The saturation field of the Hubbard model on the honeycomb lattice

Spin-½ electrons move on an infinite two-dimensional lattice with sites A and B in each cell. Each cell's bonds, with the far end's cell offset in brackets, are A–B, B–A(1,0), B–A(0,1). Each site has three bonds.

  H = −Σ_bonds t T_ij + Σ_sites (U/2) q_i²,

with T_ij = Σ_σ (c†_iσ c_jσ + h.c.) and q_i = n_i − 1. Here t = 1 and U = 2. There is n = 1 electron per site. A field adds −ω times the total Sᶻ. What is the least ω = ω_c at which the state with all spins up is a ground state?

Bounds are rounded outwards (lower ones down, upper ones up), and Lanczos's values of Δ up. Percentages come from the printed bounds.

A lower bound on ω_c. The polarized state cannot hop, and is an eigenstate of H with energy 0 per site. If one flipped spin changes H by Δ, a dilute gas of them wins for ω < −Δ. Apply S⁻_A − S⁻_B, summed over the cells R with phase exp(ik·R) at k = (0, 0). Lanczos's recursion from this state has the diagonal elements 0, 2, 2, 2, 2 and squared couplings 12, 8, 12, 20/3. Two vectors give Δ = 1 − √(1 + 12) ≤ −2.6055, and further ones −3.2360, −3.6166 and −3.7503.
A larger basis has every configuration, up to translation, that H reaches in a few steps from a flip within one site. With 128 of them, the lowest Δ is about −3.905 at k = (0, 0), −3.535 at (0, π/2), −2.688 at (0, π), −3.416 at (π/3, −π/3), −2.245 at (2π/3, −2π/3), −3.262 at (2π/3, 2π/3) and −2.854 at (π, π/2). At k = (0, 0) the proved bounds are:
steps | configurations | ω_c is at least
1 | 8 | 2.6055
2 | 20 | 3.2360
3 | 38 | 3.6166
4 | 62 | 3.7624
6 | 128 | 3.9052
9 | 272 | 3.9752
12 | 470 | 3.9970
The flip can also fall apart. A hole at k = (0, 0) changes H by at most −2.0000, and a distant down electron at k = (0, 0) by at most −2.0000, so ω_c ≥ 4, which is better.

An upper bound. Spread the terms of one cell of H − ωSᶻ over equivalent places in a cluster operator h. The whole is then a positive sum of symmetric copies of h, so if all spins up is lowest in each, it is an exact ground state. The table has the least ω for which this was proved, with each type of term's total shared equally and with the shares optimized. All sites are equivalent. Sites are named by position, so B10 is site B of cell (1,0).
row | sites | bonds | equal weights | optimized | excess over 4 | seconds
(a) | A00 B00 | 1 | 5.083 | 5.083 | 27% | <0.1
(b) | A00 B00 A01 | 2 | 5.221 | 4.773 | 19% | <0.1
(c) | A00 B00 A01 A10 | 3 | 5.697 | 4.606 | 15% | <0.1
(d) | A01 B01 A10 B10 A11 | 4 | 5.128 | 4.528 | 13% | 0.2
(e) | A00 B00 A01 B01 A10 | 4 | 5.605 | 4.510 | 13% | 0.3
(f) | B00 A01 B01 A10 B10 A11 | 6 | 4.470 | 4.470 | 12% | 0.5
(g) | A01 B01 A02 B10 A11 B11 | 5 | 5.810 | 4.442 | 11% | 0.7
(h) | A00 B00 A01 B01 A10 B10 A11 | 7 | 4.764 | 4.404 | 10% | 3
(i) | A01 B01 A02 B02 B10 A11 B11 | 6 | 5.752 | 4.394 | 9.9% | 3

Row (a), with sites numbered from 1 as listed, has bonds 12. At ω = 5.09, take
  h = −3 T_12 + 2(q_1² + q_2²)/2 − 10.18(Sᶻ_1 + Sᶻ_2)/2.
All spins up has −5.09. With Sᶻ lower by ½, 1, 3/2, … the lowest levels exceed that by about 0.55, 0.007, 5.64, 10.18. So ω_c ≤ 5.09. The table's 5.083 has a separate certificate, not shown, with less rounded coefficients.

Row (b) has bonds 12 23. At ω = 4.78, take
  h = −3(T_12 + T_23)/2 + 0.614(q_1² + q_3²)/2 + 1.386 q_2² − 4.783(Sᶻ_1 + Sᶻ_3)/2 − 4.777 Sᶻ_2.
All spins up has −4.78. The levels exceed that by about 0.23, 0.005, 1.31, 2.30, 6.49, 9.56. So ω_c ≤ 4.78. The table's 4.773 has a separate certificate.

Row (d) has bonds 12 25 34 45. At ω = 4.53, take
  h = −0.834(T_12 + T_34)/2 − 2.166(T_25 + T_45)/2 + 0.067(q_1² + q_3²)/2 + 1.079(q_2² + q_4²)/2 + 0.854 q_5² − 1.264(Sᶻ_1 + Sᶻ_3)/2 − 4.53(Sᶻ_2 + Sᶻ_4)/2 − 3.266 Sᶻ_5.
All spins up has −4.53. The levels exceed that by about 0.07, 0.001, 0.20, 0.36, 0.91, 1.35, 2.79, 3.82, 6.80, 9.06. So ω_c ≤ 4.53. The table's 4.528 has a separate certificate.

Row (f) has bonds 12 14 23 36 45 56. At ω = 4.47, take
  h = −3(T_12 + T_14 + T_23 + T_36 + T_45 + T_56)/6 + 2(q_1² + q_2² + q_3² + q_4² + q_5² + q_6²)/6 − 8.94(Sᶻ_1 + Sᶻ_2 + Sᶻ_3 + Sᶻ_4 + Sᶻ_5 + Sᶻ_6)/6.
All spins up has −4.47. The levels exceed that by about 0.08, 0.0003, 0.46, 0.66, 1.14, 1.38, 2.63, 3.64, 4.93, 5.96, 7.53, 8.94. So ω_c ≤ 4.47.

Row (i) is best, and equal weights reach only 4.47. Result: 4 ≤ ω_c ≤ 4.394. So no larger complex can lie more than 0.394 per flip below the best of the trial states. The upper bound comes from row (i), by a separate certificate that is not shown.